A particle in a polyomino of 20 squares

A B C · ·
D E F G ·
H I J K ·
L M N O ·
P Q R S T

A to T are unit squares. Bound the lowest eigenvalue λ of the continuum −∇² in the lettered region, with ψ = 0 on its walls. Which shared edges matter most to the lower bound?

Bounds are rounded outwards (lower ones down, upper ones up). Gaps and losses come from the printed bounds.

Enlarging the region lowers λ, so the enclosing 5×5 box gives λ ≥ π²(1/25 + 1/25) ≥ 0.7895. Rounding it into a disc of the same area 20 also lowers it (Faber–Krahn), so λ ≥ 2.4048²π/20 ≥ 0.9084. Along a wall-to-wall chord of length ℓ, the kinetic energy is at least π²/ℓ² per unit probability. Summed over the axis-parallel chords through a point, 1/ℓ² is 1/25 + 1/25 = 2/25 in P, Q and R; 1/25 + 1/16 = 41/400 in D, E, F, H, I, J, L, M, N and S; 1/16 + 1/16 = 1/8 in G, K and O; 1/25 + 1/9 = 34/225 in A, B and C; 1/25 + 1 = 26/25 in T. So λ ≥ 2π²/25 ≥ 0.7895.

The inscribed 4×4 rectangle DEFGHIJKLMNOPQRS gives λ ≤ π²/8 ≤ 1.234. A better trial state mixes the normalized ground states of two rectangles, each extended by zero: u₁ on DEFGHIJKLMNOPQRS (4×4, level 1.234) and u₂ on ABCDEFHIJLMNPQR (3×5, level 1.492). Where they overlap, (∫uᵢuⱼ, ∫∇uᵢ·∇uⱼ) is (0.828, 0.839) for u₁u₂. These are rounded to the safe side, and ψ = 5u₁ + 2u₂ has ∫ψ² ≥ 45.56 and ∫|∇ψ|² ≤ 53.598, so λ ≤ 1.177.

Hersch's method gives each shared edge its own number p, and adds p∫ψ² over that edge to the energy on one side and −p∫ψ² on the other, which changes nothing in total. Each square then separates into intervals with these Robin coefficients at their ends (∞ at walls), and λ is at least the lowest square's level. The table gives each interval's two coefficients and its ground state, with rounded constants and coordinates measured within the square, and adds up the exact levels, each rounded down.

square | x ends: ground state | y ends: ground state | level ≥
A | (∞, −0.742): sin(0.857x) | (−0.89, ∞): sin(0.568(1−y)) | 0.735 + 0.322 = 1.057
B | (0.742, 0.161): cos(0.881x − 0.70) | (−0.904, ∞): sin(0.532(1−y)) | 0.775 + 0.282 = 1.057
C | (−0.161, ∞): sin(1.46(1−x)) | (−1.335, ∞): sinh(1.04(1−y)) | 2.134 − 1.075 = 1.059
D | (∞, −0.756): sin(0.835x) | (−0.237, 0.89): cos(0.601y + 0.38) | 0.697 + 0.361 = 1.058
E | (0.756, 0.117): cos(0.858x − 0.72) | (−0.269, 0.904): sin(0.568(1−y) + 0.56) | 0.735 + 0.322 = 1.057
F | (−0.117, 1.175): cos(0.820x + 0.14) | (−0.351, 1.335): sin(0.621(1−y) + 0.44) | 0.672 + 0.385 = 1.057
G | (−1.175, ∞): sinh(0.737(1−x)) | (−0.398, ∞): sin(1.27(1−y)) | −0.544 + 1.603 = 1.059
H | (∞, −0.769): sin(0.814x) | (0.174, 0.237): cos(0.630y − 0.27) | 0.661 + 0.396 = 1.057
I | (0.769, 0.031): cos(0.803x − 0.76) | (0.162, 0.269): cos(0.643y − 0.25) | 0.644 + 0.413 = 1.057
J | (−0.031, 0.805): cos(0.768x + 0.040) | (0.145, 0.351): cos(0.683y − 0.21) | 0.590 + 0.467 = 1.057
K | (−0.805, ∞): sin(0.750(1−x)) | (0.135, 0.398): cos(0.704y − 0.19) | 0.562 + 0.495 = 1.057
L | (∞, −0.78): sin(0.795x) | (0.848, −0.174): cos(0.654y − 0.91) | 0.631 + 0.427 = 1.058
M | (0.78, 0.001): cos(0.784x − 0.78) | (0.846, −0.162): cos(0.665y − 0.90) | 0.614 + 0.442 = 1.056
N | (−0.001, 0.754): cos(0.772x + 0.0013) | (0.838, −0.145): cos(0.679y − 0.89) | 0.596 + 0.461 = 1.057
O | (−0.754, ∞): sin(0.838(1−x)) | (0.639, −0.135): cos(0.597y − 0.82) | 0.702 + 0.356 = 1.058
P | (∞, −0.786): sin(0.784x) | (∞, −0.848): sin(0.665y) | 0.615 + 0.442 = 1.057
Q | (0.786, −0.006): cos(0.781x − 0.79) | (∞, −0.846): sin(0.669y) | 0.609 + 0.448 = 1.057
R | (0.006, 0.727): cos(0.767x − 0.0078) | (∞, −0.838): sin(0.686y) | 0.587 + 0.470 = 1.057
S | (−0.727, 2.984): sin(0.223(1−x) + 0.075) | (∞, −0.639): sin(1.00y) | 0.049 + 1.008 = 1.057
T | (−2.984, ∞): sinh(2.97(1−x)) | (∞, ∞): sin(πy) | −8.811 + 9.869 = 1.058

Hence λ ≥ 1.056, set by M. Subdividing tightens this. Each row below uses the optimal p on its grid for the lower bound, and Rayleigh–Ritz with piecewise biquadratic functions for the upper one. Graded parts grow as 1:3:5:… from both ends.

parts per side | numbers p | functions | lower | upper | gap/upper | time
1 | 30 | 61 | 1.057 | 1.077 | 1.9% | 9 ms
2 equal | 140 | 281 | 1.0646 | 1.0739 | 0.87% | 20 ms
4 equal | 600 | 1201 | 1.0688 | 1.0731 | 0.40% | 0.2 s
8 equal | 2480 | 4961 | 1.0709 | 1.0729 | 0.19% | 0.2 s
8 graded | 2480 | 4961 | 1.07165 | 1.07266 | 0.094% | 0.2 s
16 graded | 10080 | 20161 | 1.07233 | 1.07263 | 0.028% | 1.3 s

The certificate's 1.056 closes 90% of the gap between Faber–Krahn's 0.9084 and the upper bound 1.07263.

The undivided squares give 1.057 with optimal p. Here one edge at a time is held at p = 0, a plain Neumann cut, and the others are re-optimized.

edge | size of its best p | λ ≥ | loss
H–I | 0.77 | 0.979 | 0.078
J–K | 0.81 | 0.979 | 0.078
C–F | 1.34 | 0.990 | 0.067
F–G | 1.18 | 0.993 | 0.064
N–R | 0.84 | 0.996 | 0.061
M–Q | 0.85 | 0.997 | 0.060
L–M | 0.78 | 0.999 | 0.058
N–O | 0.75 | 1.001 | 0.056
B–E | 0.90 | 1.004 | 0.053
D–E | 0.76 | 1.008 | 0.049
F–J | 0.35 | 1.033 | 0.024
E–I | 0.27 | 1.040 | 0.017
L–P | 0.85 | 1.046 | 0.011
A–D | 0.89 | 1.047 | 0.010

No other edge costs more than the last row. The largest p, 2.98 at S–T, isn't the most needed: its two squares hold 0.6% of the best trial state, and those of H–I hold 21%.